Glauber dynamics of the Ising model with mixed couplings on the star lattice 3.12.12

Every site of the star lattice 3.12.12 (each site has 2 triangle bonds and 1 linking bond) has a spin + or −. A configuration's weight has a factor 6/5 per triangle bond with equal spins and 1/4 per linking bond with equal spins. At rate 1 each site is redrawn given the rest. Bound the generator's least nonzero decay rate Δ, for all large periodic systems whose sides are multiples of 6 cells.

All bounds and ranges are rounded outwards (lower limits down, upper ones up). The percentage width comes from the printed bounds.

Dobrushin's bound. A one-site difference between two coupled copies heals at rate 1. It spreads to a neighbour no faster than its influence, the total variation by which it changes that neighbour's law. So Δ ≥ 1 − Σ influence. Throughout, outside neighbours are treated as independent, even if shared or adjacent, which only adds cases. A site's law, as one neighbour (the partner) changes, with one row for each value of its odds:
other neighbours | odds +:− without the partner | P(+) if the partner is +, − | influence
triangle bond:
triangle +, linking + | 3:10 | 9/34, 1/5 | 11/170
triangle +, linking − | 24:5 | 144/169, 4/5 | 44/845
triangle −, linking + | 5:24 | 1/5, 25/169 | 44/845
triangle −, linking − | 10:3 | 4/5, 25/34 | 11/170
linking bond:
triangle ++ | 36:25 | 9/34, 144/169 | 3375/5746
triangle +− | 1:1 | 1/5, 4/5 | 3/5
triangle −− | 25:36 | 25/169, 25/34 | 3375/5746
Here 1 − (2·11/170 + 1·3/5) gives Δ ≥ 23/85.

Pairs. Minus the generator is a sum H of projectors hₓ = 1 − (conditional average over site x), which commute unless adjacent, so H² ≥ H + Σ{h,h′} over bonds. Also {h,h′} ≥ −c(h + h′), with c the two sites' maximal correlation given the rest. The largest distinct values:
bond | their odds without each other | joint weights | c²
triangle | 3:10, 3:10 | [[9,25], [25,100]] | 275²/(34·125·34·125) = 121/28900
linking | 1:1, 1:1 | [[1,4], [4,1]] | 15²/(5·5·5·5) = 9/25
So the largest c on each bond equals the largest influence, and this gains nothing on Dobrushin.

Clusters. A semidefinite program shares the products in H² among the bonds and the connected sets of k sites, so that each set's Σb{h,h′} + Σah is ≥ 0 for every boundary. Then Δ ≥ 1 − Σa, summed over the sets that contain a site.
k | shapes | boundary cases | Δ ≥ (each a constant) | Δ ≥ (each a depends on the neighbours) | unknowns in the latter | seconds
2 | 2 | 16 | 0.270 | 0.2850 | 14 | 0.02
3 | 2 | 44 | 0.2827 | 0.2890 | 46 | 0.05
4 | 3 | 82 | 0.2867 | 0.29033 | 76 | 0.4
5 | 3 | 148 | 0.2878 | 0.29049 | 125 | 4
Without the positive products of non-neighbours, k = 5 gives 0.2899.

Upper bound. Δ ≤ ⟨H²⟩/⟨H⟩ for any test function. Take Σεₓuₓ, with u = 1, −1 on +, − and ε changing sign across linking bonds only. With dₓ = hₓuₓ, the ratio is 1 + 2Σ_bonds Re(ε*ε′)⟨dd′⟩/Σ_sites |ε|²⟨d²⟩. Each average lies between its extremes over all boundary conditions of a surrounding patch:
patch | ⟨d²⟩ | ⟨dd′⟩ triangle | ⟨dd′⟩ linking | Δ ≤
6 sites (0.01 s) | 0.629 to 0.636 | −0.0369 to −0.0364 | 0.366 to 0.379 | 0.311
10 sites (0.01 s) | 0.631 to 0.635 | −0.0368 to −0.0365 | 0.3748 to 0.3753 | 0.2949
14 sites (0.02 s) | 0.6323 to 0.6328 | −0.03676 to −0.03667 | 0.3749 to 0.3753 | 0.2917
20 sites (0.6 s) | 0.63255 to 0.63263 | −0.036726 to −0.03672 | 0.37509 to 0.3752 | 0.29101
Per cell, the last is 1 + (−12·0.03672 − 6·0.37509)/(6·0.63263). So 0.29049 ≤ Δ ≤ 0.29101, a width of 0.18% of the upper bound.